Cutting a ring of 14 sites into fragments: lower bounds in the Hubbard model

The 14 sites have one orbital each, and the 14 bonds are 1–2–…–14 and 1–14. The Hamiltonian is H = −t Σ hᵢⱼ + U Σ nᵢ↑nᵢ↓, where hᵢⱼ = Σσ (c†ᵢσ cⱼσ + h.c.) hops along a bond. Here t = 1 and U = 8, so energies are in units of t.

We bound E₀, the lowest energy of this finite lattice model with 14 electrons, using interacting pieces of at most four sites.

Bounds are rounded outwards (lower ones down, upper ones up). Gaps and percentages come from the printed numbers.

From above, the best determinant found, which breaks spin symmetry with |n↑ − n↓| up to 0.94, gives −3.445 and a matrix-product state of bond dimension 200 gives E₀ ≤ −4.613, with a hopping energy of −8.74. For a lower bound, put xᵢ = nᵢ − 1 and qᵢ = xᵢ²/2. Since Σxᵢ = 0, the on-site terms equal 8Σqᵢ. If H is cut into pieces, E₀ is at least the sum of their lowest eigenvalues, each taken over all electron numbers N and spins S (Anderson's bound).

Start with the stars (a site and its neighbours). Each term is shared equally among those of the 14 pieces that contain it. Like pieces share a row.

piece | how many | N, S | energy ≥
−(1/2)(h₁₂ + h₂₃) + (8/3)(q₁ + q₂ + q₃) | 14 | 3, 1/2 | −0.499

So E₀ ≥ −14×0.499 = −6.986. The pieces' ground states disagree: ⟨q₁⟩ is 0.039 in {1, 2, 3} but 0.071 in {1, 2, 14} (the symmetry-averaged trial state has 0.037). Moving a little of a term to the piece where it contributes the higher energy raises the sum.

The next table tunes the shares, then adds a free-electron piece that spans the whole graph (its minimum is −Σ|one-electron levels|), and then lets overlapping pieces trade terms Sᵢ·Sⱼ, xᵢxⱼ and longer hops that cancel in the sum.

pieces | how many | sites in each | equal | tuned | free piece | trades | gap/hopping energy | seconds
bonds | 14 | 2 | −11.60 | −11.60 | −11.45 | −11.45 | 78% | 0.07
stars | 14 | 3 | −6.99 | −5.80 | −5.80 | −5.80 | 14% | 0.2
connected sets of four | 14 | 4 | −6.69 | −5.27 | −5.27 | −5.27 | 7.5% | 0.4

For the connected sets of four, the three steps remove 68%, 0% and 0% of the equal shares' gap.

Here is a whole certificate on the connected sets of four, with the shares from the column “tuned” rounded. Copies are images under the symmetries of H. A piece's slack is its mean in the symmetry-averaged trial state less its bound.

piece | copies | N, S | energy ≥ | slack
−0.25(h₁₂ + h₃₄) − 0.5h₂₃ + 0.2(q₁ + q₄) + 3.8(q₂ + q₃) | 14 | 4, 0 | −0.377 | 0.047

So E₀ ≥ −14×0.377 = −5.278. The best entry in the table of all the cuts gives −5.27 ≤ E₀ ≤ −4.613.